Choosing N-representability conditions beyond P, Q and G: 9 electrons in 8 orbitals of H₂B···H···N=CH₂ with H1 2.46 Å from B and 1.03 Å from N

The reacting complex H₂B···H···N=CH₂, with H1 2.46 Å from B and 1.03 Å from N, in a straight line. Bond lengths in Å: B–H4 1.16; N–C 1.25. We keep 9 electrons in 8 localized ROHF/def2-SVP orbitals of the doublet, and freeze the other 14. Filled in the mean field: 1 = σ(H1–N), 2 = σ(B–H4), 3 = sp(N), 4 = π(N–C). Half filled: 5 = sp(B). Empty: 6 = π*(N–C), 7 = σ*(B–H4), 8 = σ*(H1–N).

H = Σ h_pq E_pq + ½ Σ (pq|rs)(E_pq E_rs − δ_qr E_ps), where E_pq = a_p†a_q + b_p†b_q, and a and b annihilate up and down electrons. Our bounds are for this finite model, defined by these rounded integrals, with h_pq = h_qp, (pq|rs) = (qp|rs) = (rs|pq) and all others zero. Repulsion integrals under 10 were replaced by their mean field. All energies are in millihartree.
h11 = −3960, h22 = −2434, h33 = −3594, h44 = −3144, h55 = −2249, h66 = −2785, h77 = −1619, h88 = −2914, h12 = −6, h13 = −169, h15 = 136, h18 = 387, h23 = 3, h25 = −76, h27 = −45, h35 = −26, h38 = 74, h46 = −591, h57 = −59, h58 = −177, h78 = 18
(11|11) = 762, (11|22) = 160, (11|33) = 516, (11|44) = 443, (11|55) = 235, (11|66) = 438, (11|77) = 164, (11|88) = 676, (22|22) = 639, (22|33) = 126, (22|44) = 127, (22|55) = 374, (22|66) = 124, (22|77) = 582, (22|88) = 178, (33|33) = 739, (33|44) = 474, (33|55) = 174, (33|66) = 477, (33|77) = 130, (33|88) = 493, (44|44) = 501, (44|55) = 166, (44|66) = 504, (44|77) = 128, (44|88) = 410, (55|55) = 498, (55|66) = 162, (55|77) = 389, (55|88) = 263, (66|66) = 541, (66|77) = 126, (66|88) = 408, (77|77) = 579, (77|88) = 184, (88|88) = 661
(13|13) = 32, (14|14) = 24, (16|16) = 24, (18|18) = 167, (25|25) = 30, (27|27) = 128, (34|34) = 33, (36|36) = 39, (38|38) = 32, (46|46) = 152, (48|48) = 13, (57|57) = 31, (58|58) = 19, (68|68) = 16
(11|13) = 22, (11|15) = −46, (11|18) = −43, (11|25) = 17, (11|27) = 14, (11|38) = −39, (11|46) = 137, (11|58) = 56, (22|15) = 13, (22|18) = 19, (22|25) = −31, (22|27) = −44, (22|57) = 42, (22|58) = −42, (33|13) = 32, (33|15) = −38, (33|18) = −135, (33|25) = 10, (33|35) = 16, (33|46) = 155, (33|58) = 48, (44|15) = −30, (44|18) = −92, (44|25) = 10, (44|35) = 11, (44|46) = 43, (44|58) = 38, (55|15) = 21, (55|18) = 35, (55|25) = 34, (55|27) = 62, (55|35) = −11, (55|38) = −10, (55|46) = 19, (55|58) = −46, (66|15) = −31, (66|18) = −99, (66|25) = 10, (66|35) = 10, (66|46) = 16, (66|58) = 38, (77|15) = 14, (77|18) = 20, (77|25) = −29, (77|27) = −45, (77|57) = 28, (77|58) = −44, (88|13) = 13, (88|15) = −30, (88|25) = 19, (88|27) = 19, (88|38) = −33, (88|46) = 126, (88|58) = 51
(13|18) = −16, (13|38) = −25, (13|46) = 18, (14|16) = 23, (14|34) = 11, (14|36) = 14, (14|48) = −14, (14|68) = −16, (15|18) = 24, (15|46) = −14, (16|34) = 13, (16|36) = 17, (16|48) = −14, (16|68) = −17, (18|46) = −52, (18|58) = −12, (25|27) = 28, (27|57) = −25, (27|58) = −11, (34|36) = 34, (36|68) = −12, (38|46) = −11, (46|58) = 15, (48|68) = 14

How cheaply can we bound the energy E of the lowest doublet to within 0.7? The variational 2-RDM (two-electron reduced density matrix) lower bound, or bootstrap, is a semidefinite program. Its unknowns are the one- and two-body moments (expectation values), and it minimizes ⟨H⟩ under conditions that the true state meets. The moments that it finds, the minimizer, need not be those of any state. They can be taken real, and averaged over spin rotations and the changes of orbitals' signs that leave H unchanged. For an open shell, averaging over rotations makes the program smaller but the bound weaker. We start with the sum rules ⟨N⟩ = 9, ⟨E_pq N⟩ = 9⟨E_pq⟩ and ⟨S²⟩ = ¾, and with ⟨O†O⟩ ≥ 0 for every O that removes two electrons (the P condition), adds two (Q) or moves one (G). At each step we try further conditions, going on to larger ones, up to a limit, if none gains much. We shortlist them by their results, and from that list keep the cheapest that meets the target, or else the cheapest that gains at least nine tenths as much as the best.

For orbital 1, say, α1 = a1†a1, β1 = b1†b1, α1′ = 1 − α1, n1 = E11, m1 = 2 − n1, q1 = n1 − 1, S1 is its spin, and z1, s1 and d1 project on zero, single and double occupation. A configuration lists the number of electrons in each orbital. The upper bound comes from a truncated configuration-interaction (CI) trial state, here multireference CISD (up to two electrons moved from 22221000 or 22201200), at −16861.45. Its main configurations, with their weights rounded down, are 22221000 94.4%, 22201200 3.6%, 02221002 0.71%, 20221020 0.56%, 12211101 0.24%, 22021200 0.07%. We build several such states with the help of full CI, which is affordable here, and pick one with a small error. Full CI also guides the search, by showing how much is left to gain. Numbers are computed in floating point unless they are called proved. Proved bounds are rounded outwards. Unproved energies and gains can be off by 1 in their last digit, as we round them so that they add up. Working uses the printed numbers, an expectation value given without working uses the unrounded moments, and a 0 may be a small number rounded.

Step 1. P, Q and G give −16866.39, which leaves a gap of 4.94. We show a few of the moments, rounded, in units of 10⁻⁴. We mostly pick ones that differ a lot from the trial state's, or that a test below depends on.
moment | meaning | trial state | minimizer
d8 | σ*(H1–N) doubly occupied | 80 | 106
S1·S5 | spin correlation of σ(H1–N) and sp(B) | 0 | −97
S4·S5 | spin correlation of π(N–C) and sp(B) | 0 | 103
S5·S6 | spin correlation of sp(B) and π*(N–C) | 0 | 84
S5·S8 | spin correlation of sp(B) and σ*(H1–N) | 0 | −100
E85 | an electron from sp(B) to σ*(H1–N) | 31 | 102
E81² | a pair from σ(H1–N) to σ*(H1–N) | −1710 | −1898
Against the trial state, the minimizer changes the terms of H that move no electrons by +8.0. Among the others, it saves most on moving a pair from σ(H1–N) to σ*(H1–N) (−3.1), then an electron from sp(B) to σ*(H1–N) (−1.6), then two electrons from σ(H1–N) and π(N–C) to π*(N–C) and σ*(H1–N) (−1.0).

Erdahl's T1 condition is ⟨O†O + OO†⟩ ≥ 0 for any sum O of products of three annihilators. The three-body terms cancel. T2 is like T1, but for products of a creator followed by two annihilators. The negative eigenvalues of the whole T1 matrix, over spin orbitals, add up to −1474 in those units, with most weight on products of the orbitals 158 (22%), 456 (17%), 257 (7%) and 146 (5%). Those of T2 add up to −5999, led by 8†58 (5%), 5†18 (5%), 4†45 (4%) and 1†15 (4%).

To find the numbered tests, we scan thousands of simple inequalities at the minimizer, and pick a few that it breaks, favouring short ones with a large estimated gain.

(1) An odd number of electrons in σ(H1–N), sp(B) and σ*(H1–N) leaves a net spin. With Y = m1 − q5 − n8 and T = S1 + S5 + S8, Y + 2Tz is odd, so its square is at least 1, and averaging over rotations gives 3Y² + 4T² ≥ 3.
⟨Y²⟩ = ⟨1 + m1 + n8 + 2 z1 − s5 + 2 d8 − 2 m1q5 − 2 m1n8 + 2 q5n8⟩ = 10000 + 223 + 224 + 2(102) − 9919 + 2(106) − 2(−17) − 2(422) + 2(−37) = 60
⟨T²⟩ = ⟨¾ s1 + ¾ s5 + ¾ s8 + 2 S1·S5 + 2 S1·S8 + 2 S5·S8⟩ = ¾(20) + ¾(9919) + ¾(12) + 2(−97) + 2(−6) + 2(−100) ≈ 7057
⟨3Y² + 4T² − 3⟩ = 3(60) + 4(7057) − 30000 = −1592, which is impossible. The trial state gives 148.

(2) Let T = S4 + S6, the spin of π(N–C) and π*(N–C), and R = S − T. They must couple to spin ½, so T·S = ½(S² + T² − R²) is 0 if T² = 0, and otherwise has these ranges: T² = ¾, −¼ to ¾; T² = 2, −½ to 1. So T² − T·S ≥ 0.
⟨T·R⟩ = ⟨S1·S4 + S2·S4 + S3·S4 + S4·S5 + S4·S7 + S4·S8 + S1·S6 + S2·S6 + S3·S6 + S5·S6 + S6·S7 + S6·S8⟩ = −14 + 0 + 4 + 103 + 0 + 7 + 8 + 2 + (−3) + 84 + 2 + (−11) = 182
With T·S = T² + T·R, ⟨T² − T·S⟩ = ⟨−T·R⟩ = −182, which is impossible. The trial state gives 18.7.

(3) The spin of sp(B) can couple to σ*(H1–N) only while that holds one electron, and S5·S8 is −¾ in a singlet and ¼ in a triplet. So S5·S8 ≥ −¾ s8.
⟨¾ s8 + S5·S8⟩ = ¾(12) + (−100) = −91, which is impossible. The trial state gives 24.1.

Braces limit O to some orbitals. Three sets in braces give the orbitals for each of O's three factors. Doublet or quartet limits O to that spin. We can ask that a few orbitals have a positive reduced density matrix, with only the electron numbers and spins that the other orbitals can complete. Its higher moments are new unknowns, shared with any other condition on those orbitals. Three-positivity is ⟨O†O⟩ ≥ 0 for every O with terms of degree one and three, with the three-body moments as new unknowns. A triangle inequality says that the probabilities of an occupation pattern on three spin orbitals and of its opposite have a nonnegative sum.
A condition's cost is its number of Lagrange multipliers: one for an equation or inequality, and r(r + 1)/2 for each spin block with r rows, which makes 6304 for P, Q and G. Its least eigenvalue is that of its matrix at the current minimizer, in the moments' units, with a row for each distinct product of operators. Its gain is the rise in the bound when we add it and solve again. A density matrix has a row for each allowed state. Higher moments are chosen to make the least eigenvalue as large as possible, even where kept conditions share them.
To search for good orbitals for a type of condition, we estimate the gains of many choices, solve with up to three of the most promising, and list the best. Other candidates may just take the orbitals of a numbered test. In all we solve with 15 conditions, and list 10.
condition | cost | least eigenvalue | gain
(2) alone | 1 | – | 0.18
(3) for every choice of orbitals | 56 | – | 0.27
(1) for every choice of orbitals | 56 | – | 0.34
density matrix of {1,5,8} | 105 | −4.1 | 0.59
quartet T2 on {1,4,6,8} | 300 | −24 | 1.11
quartet T2 on {1,4,6,8}†{1,5,6,8}{4,5,6,8} | 820 | −66 | 1.87
density matrix of {1,4,6,8} | 944 | −0.74 | 1.61
T1 on {6,8}{1,3,4,8}{1,3,4,5,8} | 1082 | −124 | 1.82
three-positivity on {1,5,8} | 1094 | −56 | 0.59
all triangle inequalities | 1120 | −66 | 0.57
We keep quartet T2 on {1,4,6,8}†{1,5,6,8}{4,5,6,8}, and the gap falls to 3.07.

Step 2.
moment | meaning | trial state | minimizer
m3n6 | holes in sp(N) times electrons in π*(N–C) | 36 | 103
n6n8 | electrons in π*(N–C) times electrons in σ*(H1–N) | 43 | 148
S3·S5 | spin correlation of sp(N) and sp(B) | 0 | −30
S5·S7 | spin correlation of sp(B) and σ*(B–H4) | 0 | 23
E81² | a pair from σ(H1–N) to σ*(H1–N) | −1710 | −1797

The negative eigenvalues of T1 add up to −766, led by 257 (12%), 158 (10%), 127 (5%) and 558 (5%). Those of T2 add up to −3945, led by 3†24 (3%), 4†37 (3%), 5†27 (3%) and 4†18 (3%).

(4) X = m3 + m4 − n6, or 4 less the electrons in sp(N), π(N–C) and π*(N–C), takes integer values, so X² ≥ X.
⟨X⟩ = ⟨m3 + m4 − n6⟩ = 68 + 796 − 837 = 27
⟨X²⟩ = ⟨m3 + m4 + n6 + 2 z3 + 2 z4 + 2 d6 + 2 m3m4 − 2 m3n6 − 2 m4n6⟩ = 68 + 796 + 837 + 2(19) + 2(375) + 2(392) + 2(26) − 2(103) − 2(1552) = 15
⟨½X(X − 1)⟩ = ½(15) − ½(27) = −6, which is impossible. The trial state gives 6.8.

(5) W = S2·S7 − 2 S5·S7 vanishes unless σ*(B–H4) has an unpaired electron. If only orbital 2 has one too, W ≥ −¾, and if only 5 has, W ≥ −½. If both have, W is −¼ in the quartet and ¼ ± ½√7 in the doublets. So, rounding down, W ≥ −(9/8) s7.
⟨(9/8) s7 + S2·S7 − 2 S5·S7⟩ = (9/8)(5) + (−2) − 2(23) ≈ −42, which is impossible. The trial state gives 6.7.

We solve with 14 conditions, and list 10.
condition | cost | least eigenvalue | gain
(4) for every choice of orbitals | 56 | – | 0.02
density matrix of {3,4,6} | 105 | −0.12 | 0.03
density matrix of {2,5,7} | 105 | −3.3 | 0.24
quartet T2 on {1,3,5,8} | 300 | −9.6 | 0.22
(5) for every choice of orbitals | 336 | – | 0.06
T1 on {5,7,8}{5,7,8}{1,2,3,5,7} | 685 | −38 | 0.28
quartet T2 on {1,3,4,8}†{1,4,6,8}{3,4,6,8} | 820 | −12 | 0.44
density matrix of {1,3,6,8} | 944 | −0.46 | 0.93
T1 on {6,8}{1,3,4,8}{1,3,4,5,8} | 1082 | −14 | 0.56
all triangle inequalities | 1120 | −13 | 0.12
We keep the density matrix of {1,3,6,8}, and the gap falls to 2.14.

Step 3.
moment | meaning | trial state | minimizer
m2n7 | holes in σ(B–H4) times electrons in σ*(B–H4) | 255 | 281
S5·S6 | spin correlation of sp(B) and π*(N–C) | 0 | 18
S5·S7 | spin correlation of sp(B) and σ*(B–H4) | 0 | 23
E72² | a pair from σ(B–H4) to σ*(B–H4) | −1520 | −1569
E81² | a pair from σ(H1–N) to σ*(H1–N) | −1710 | −1777

The negative eigenvalues of T1 add up to −490, led by 257 (19%), 158 (15%), 456 (7%) and 558 (6%). Those of T2 add up to −1947, led by 5†27 (5%), 7†57 (4%), 2†25 (4%) and 8†27 (3%).

(6) An odd number of electrons in σ(B–H4), sp(B) and σ*(B–H4) leaves a net spin. With Y = m2 − q5 − n7 and T = S2 − S5 + S7, Y + 2Tz is odd, so 3Y² + 4T² ≥ 3.
⟨Y²⟩ = ⟨1 + m2 + n7 + 2 z2 − s5 + 2 d7 − 2 m2q5 − 2 m2n7 + 2 q5n7⟩ = 10000 + 147 + 143 + 2(71) − 9951 + 2(69) − 2(8) − 2(281) + 2(−9) = 23
⟨T²⟩ = ⟨¾ s2 + ¾ s5 + ¾ s7 − 2 S2·S5 + 2 S2·S7 − 2 S5·S7⟩ = ¾(5) + ¾(9951) + ¾(5) − 2(7) + 2(−2) − 2(23) ≈ 7407
⟨3Y² + 4T² − 3⟩ = 3(23) + 4(7407) − 30000 = −303, which is impossible. The trial state gives 0.4.

T2′ extends T2 by letting each of its two squares add its own single annihilators, on any of the same orbitals, to O.
We solve with 12 conditions, and list 8.
condition | cost | least eigenvalue | gain
quartet T2 on {2,5,7}†{7}{2,5} | 21 | −3.8 | 0.09
density matrix of {2,5,7} | 105 | −3.3 | 0.23
quartet T2 on {2,3,5,7} | 300 | −7.6 | 0.13
density matrix of {2,5,7,8} | 944 | −0.89 | 0.33
T1 on {6,8}{1,3,4,8}{1,3,4,5,8} | 1082 | −10 | 0.22
T1 on {3,5,8}{5,7,8}{1,2,5,7} | 1126 | −37 | 0.26
T2′ on {1,2,3,5,7,8}†{2,5}{2,5,7} | 2001 | −37 | 0.28
T1 on {1,2,3,5,7,8} | 2695 | −39 | 0.47
We keep T1 on {1,2,3,5,7,8}, and the gap falls to 1.67.

Step 4.
moment | meaning | trial state | minimizer
m4n6 | holes in π(N–C) times electrons in π*(N–C) | 1512 | 1543
S5·S6 | spin correlation of sp(B) and π*(N–C) | 0 | 20
S5·S8 | spin correlation of sp(B) and σ*(H1–N) | 0 | −11
E43² | a pair from sp(N) to π(N–C) | 109 | 122
E81² | a pair from σ(H1–N) to σ*(H1–N) | −1710 | −1766
Against the trial state, the minimizer changes the terms of H that move no electrons by +3.32. Among the others, it saves most on moving a pair from σ(H1–N) to σ*(H1–N) (−0.94), then two electrons from σ(H1–N) and π(N–C) to π*(N–C) and σ*(H1–N) (−0.55), then a pair from σ(B–H4) to σ*(B–H4) (−0.49).

The negative eigenvalues of T1 add up to −162, led by 456 (25%), 466 (9%), 168 (9%) and 446 (7%). Those of T2 add up to −1020, led by 6†56 (6%), 5†46 (5%), 6†46 (4%) and 4†46 (4%).

(7) This tests the amplitude for moving a pair from sp(N) to π(N–C) with the T1 operators u = a4b4a6, v = a3b3a6 and w = a1b1a6, writing (u,v) for ⟨u†v + vu†⟩.
(u,u) = ⟨α4β4α6 + α4′β4′α6′⟩ = ⟨½ n6 + z4 − ½ m4n6⟩ = ½(811) + 373 − ½(1543) = 7
(v,v) = ⟨α3β3α6 + α3′β3′α6′⟩ = ⟨½ n6 + z3 − ½ m3n6⟩ = ½(811) + 14 − ½(56) = 391.5
(w,w) = ⟨α1β1α6 + α1′β1′α6′⟩ = ⟨½ n6 + z1 − ½ m1n6⟩ = ½(811) + 84 − ½(68) = 455.5
(u,v) = ⟨a4†b4†b3a3⟩ = ⟨½ E43²⟩ = ½(122) = 61
(u,w) = ⟨a4†b4†b1a1⟩ = ⟨½ E41²⟩ = ½(52) = 26
(v,w) = ⟨a3†b3†b1a1⟩ = ⟨½ E31²⟩ = ½(42) = 21
For O = 20u − 3v − w, (O,O) = 400(7) + 9(391.5) + 455.5 − 120(61) − 40(26) + 6(21) = −1455, which is impossible. The trial state gives 659.

(8) This tests the spins and occupations of π(N–C), sp(B) and π*(N–C) with the T2 operators u = E54a6 and v = E56a4.
(u,u) = ⟨½ m4 + ½ n6 + ½ m4q5 − ½ m4n6 − ½ q5n6 − 2 S4·S5⟩ = ½(787) + ½(811) + ½(6) − ½(1543) − ½(15) − 2(8) = 7
(v,v) = ⟨½ m4 + ½ n6 + ½ m4q5 − ½ m4n6 − ½ q5n6 − 2 S5·S6⟩ = ½(787) + ½(811) + ½(6) − ½(1543) − ½(15) − 2(20) = −17, which is already impossible
(u,v) = ⟨−¼ m4 − ¼ n6 − ¼ m4q5 + ¼ m4n6 + ¼ q5n6 + S4·S5 − S4·S6 + S5·S6⟩ = −¼(787) − ¼(811) − ¼(6) + ¼(1543) + ¼(15) + 8 − (−17) + 20 = 33.5
For O = u − v, (O,O) = 7 + (−17) − 2(33.5) = −77, which is impossible. The trial state gives 49.

We solve with 19 conditions, and list 12. From a long list like this one we also drop some at random, but never the best of all.
condition | cost | least eigenvalue | gain
(8) for every choice of orbitals | 168 | – | 0.00
T1 on {3,4,6}{1,3,4,8}{1,4,6,8} | 796 | −9.3 | 0.21
density matrix of {1,3,4,6} | 944 | −0.14 | 0.25
density matrix of {2,5,7,8} | 944 | −0.05 | 0.04
quartet T2 on {1,3,5,6,8}†{1,3,4,6,8}{3,4,5,6,8} | 2850 | −4.6 | 0.20
T2′ on {1,3,4,6} | 2928 | −7.3 | 0.16
three-positivity on {1,3,4,6} | 5732 | −4.7 | 0.21
T2 on {1,3,4,6,8}†{4,6,8}{1,3,4,6,8} | 6600 | −9.4 | 0.17
T1 on {1,3,4,5,6,7,8} | 6958 | −21 | 0.32
T2′ on {1,3,4,6,8} | 10455 | −13 | 0.35
all of T1 | 15792 | −27 | 0.35
T2′ on {1,3,4,5,6,8}†{3,6,8}{1,3,4,5,6,8} | 17853 | −25 | 0.76
The last addition has cut the gain of the density matrix of {2,5,7,8} from 0.33 to 0.04. We keep T2′ on {1,3,4,5,6,8}†{3,6,8}{1,3,4,5,6,8}, and the gap falls to 0.91.

Step 5.
moment | meaning | trial state | minimizer
m2n6 | holes in σ(B–H4) times electrons in π*(N–C) | 10 | 93
m4q5 | holes in π(N–C) times excess electrons in sp(B) | 1 | 46
S6·S7 | spin correlation of π*(N–C) and σ*(B–H4) | 0 | 7
E72² | a pair from σ(B–H4) to σ*(B–H4) | −1520 | −1559
E81² | a pair from σ(H1–N) to σ*(H1–N) | −1710 | −1748

The negative eigenvalues of T1 add up to −165, led by 267 (35%), 455 (14%), 456 (12%) and 246 (9%). Those of T2 add up to −938, led by 4†27 (6%), 6†46 (5%), 2†24 (4%) and 5†27 (4%).

(9) This tests the spins and occupations of σ(B–H4), π*(N–C) and σ*(B–H4) with the T1 operators u = a2a6b7 and v = a2b6a7.
(u,u) = ⟨α2α6β7 + α2′α6′β7′⟩ = ⟨½ m2 − ¼ m2n6 − ¼ m2n7 + ¼ n6n7 + ⅓ S2·S6 − ⅓ S2·S7 − ⅓ S6·S7⟩ = ½(142) − ¼(93) − ¼(268) + ¼(54) + ⅓(−2) − ⅓(−2) − ⅓(7) ≈ −8.1, which is already impossible
(v,v) = ⟨α2β6α7 + α2′β6′α7′⟩ = ⟨½ m2 − ¼ m2n6 − ¼ m2n7 + ¼ n6n7 − ⅓ S2·S6 + ⅓ S2·S7 − ⅓ S6·S7⟩ = ½(142) − ¼(93) − ¼(268) + ¼(54) − ⅓(−2) + ⅓(−2) − ⅓(7) ≈ −8.1, which is already impossible
(u,v) = ⟨−a6†b7†b6a7⟩ = ⟨⅔ S6·S7⟩ = ⅔(7) ≈ 4.7
For O = u − v, (O,O) = −8.1 + (−8.1) − 2(4.7) = −25.6, which is impossible. The trial state gives 5.9. Mixing in 25.6/31.5 ≈ 81% of the trial state would repair it, so alone it can close at most that much of the gap.

We solve with 10 conditions, and list 8.
condition | cost | least eigenvalue | gain
(9) alone | 1 | – | 0.00
T1 on {2,6,7} | 37 | −13 | 0.00
density matrix of {2,5,7,8} | 944 | −0.05 | 0.04
three-positivity on {2,5,7,8} | 5732 | −2.8 | 0.04
T2 on {1,2,4,6,7,8}†{2,6,7}{2,4,5,7} | 8745 | −15 | 0.01
quartet T2 on {1,2,4,5,6,7,8} | 10878 | −8.6 | 0.02
all of T1 | 15792 | −16 | 0.03
T2′ on {1,3,4,5,6,8} | 30201 | −22 | 0.29
We keep T2′ on {1,3,4,5,6,8}, and the gap falls to 0.62.

These five additions cost 52513, and meet the target. Leaving out each addition in turn would lose 0.00, 0.00, 0.28, 0.00 and 0.29. So T2′ on {1,3,4,5,6,8}†{3,6,8}{1,3,4,5,6,8}, the costliest that the target can spare, could now be dropped, which would save 17853 and leave a gap of 0.62. For comparison, P, Q and G would leave 1.85 with all of T1 at a cost of 15792, or 0.45 with all of T2′ at a cost of 164856.

For the member of the multiplet with Sz = S, which S₊ annihilates, instead of the average over rotations, P, Q and G alone would cost 18200 and leave an energy gap of 3.61.

For the conditions that we kept, the Lagrange multipliers write H as a constant plus terms with nonnegative expectation values (a sum-of-squares certificate, too long to print). Rounding them and the trial state, checking in exact arithmetic and rounding the result outwards proves −16862.08 ≤ E ≤ −16861.45.
Evaluating the certificate in the trial state shows where the remaining gap is, rounded so as to add up: 0.02 in P, 0.03 in Q, 0.25 in G, 0.06 in T1 on {1,2,3,5,7,8} and 0.26 in T2′ on {1,3,4,5,6,8}. The other conditions have under 0.01 each. Full CI gives −16861.79, so 0.34 of the gap is the trial state's own error.